Frustrating spins 1/2 and 1 on a 9-site fragment of the face-centred cubic lattice

Sites 1, 2, 3, 4 have spin s = 1/2; sites 5…9 have spin s = 1. H = Σ J Sᵢ·Sⱼ over 12 bonds:
J = 1 on 1–5, 2–6, 3–7, 4–8, 5–9, 6–9, 7–9, 8–9
J = x on 1–3, 2–4, 5–7, 6–8
As x rises from 0, bound the first point x* at which the ground state's total spin changes.

Bounds are rounded outwards (lower ones down, upper ones up), and the intercepts and slopes of the states' lines are rounded up. Percentages come from the printed bounds.

Write H = A + xB. For x ≤ 0, Lieb–Mattis applies to the sublattices {1,2,3,4,9} and {5,6,7,8}, of spins 4×1/2 + 1 = 3 and 4×1 = 4, so S = 1. Let E be the lowest energy with S = 1, and F that of the other 7 sectors. Certified diagonalization (<0.1 s) gives, at x = 0:
S | multiplets | energy ≥ | slope ⟨B⟩ ≤
0 | 72 | −7.179 | −0.283
1 | 178 | −8.398 | 1.804
2 | 200 | −7.453 | 2.093
3 | 152 | −6.221 | 2.348
4 | 83 | −4.790 | 2.486
The 3 sectors left out have energy ≥ −3.195.

Split B into solvable pieces:
  S₁·S₃ ≥ −(1/2)×(1/2 + 1) = −0.75; likewise S₂·S₄
  S₅·S₇ ≥ −1×(1 + 1) = −2; likewise S₆·S₈
So B ≥ −2×0.75 − 2×2 = −5.5. By Weyl, F ≥ −7.453 − 5.5x while E's state at x = 0 gives E ≤ −8.397 + 1.804x, so x* ≥ 0.944/7.304 ≥ 0.129.

E and F are concave, so they lie above their chords and below their states' lines ⟨A⟩ + x⟨B⟩. The spin holds while one of E's lines is under F's chords, and has changed once one of F's lines is under E's chords. A coarse scan first finds the spin changed at x = 1, so start there.
x = 1: E ≥ −8.212 with line −6.205 − 2.005x, and F ≥ −8.508 (S = 0) with line −5.747 − 2.76x.
  −8.397 + 1.804x minus F's chord is −0.944 at 0 and 1.915 at 1, so x* ≥ 1×0.944/2.859 ≥ 0.33.
  −5.747 − 2.76x minus E's chord is 2.651 at 0 and −0.295 at 1, so x* ≤ 1×2.651/2.946 ≤ 0.90.
x = 0.5: E ≥ −7.779 with line −7.974 + 0.392x, and F ≥ −7.516 (S = 0) with line −6.913 − 1.202x.
  [0, 0.5] is safe: at worst, at 0.5, −7.778 < −7.516.
  −7.974 + 0.392x minus F's chord is −0.262 at 0.5 and 0.926 at 1, so x* ≥ 0.5 + 0.5×0.262/1.188 ≥ 0.61.
  −5.747 − 2.76x minus E's chord is 0.652 at 0.5 and −0.295 at 1, so x* ≤ 0.5 + 0.5×0.652/0.947 ≤ 0.85.
x = 0.7: E ≥ −7.801 with line −7.356 − 0.634x, and F ≥ −7.816 (S = 0) with line −6.54 − 1.821x.
  −7.356 − 0.634x minus F's chord is −0.157 at 0.5 and 0.0162 at 0.7, so x* ≥ 0.5 + 0.2×0.157/0.1732 ≥ 0.681.
  −6.54 − 1.821x minus E's chord is 0.3285 at 0.5 and −0.0137 at 0.7, so x* ≤ 0.5 + 0.2×0.3285/0.3422 ≤ 0.692.
x = 0.685: E ≥ −7.7919 with line −7.4118 − 0.5546x, and F ≥ −7.7887 (S = 0) with line −6.5747 − 1.7722x.
  [0.5, 0.685] is safe: at worst, at 0.685, −7.791 < −7.789.
  −7.4118 − 0.5546x minus F's chord is −0.003001 at 0.685 and 0.01598 at 0.7, so x* ≥ 0.685 + 0.015×0.003001/0.018981 ≥ 0.6873.
  −6.5747 − 1.7722x minus E's chord is 0.003243 at 0.685 and −0.01424 at 0.7, so x* ≤ 0.685 + 0.015×0.003243/0.017483 ≤ 0.6878.

So 0.6873 ≤ x* ≤ 0.6878. The width is 0.073% of the lower end, and Weyl's bound reached 19% of that end. To first order in x, S = 0 would cross at (−7.179 + 8.398)/(1.804 + 0.283) ≈ 0.584. Classical spins start to cant near 0.360. Further diagonalization finds a ground state with S = 0 at x = 0.69, 1 and 1.5; S = 1 at x = 2, 3, 5 and 10.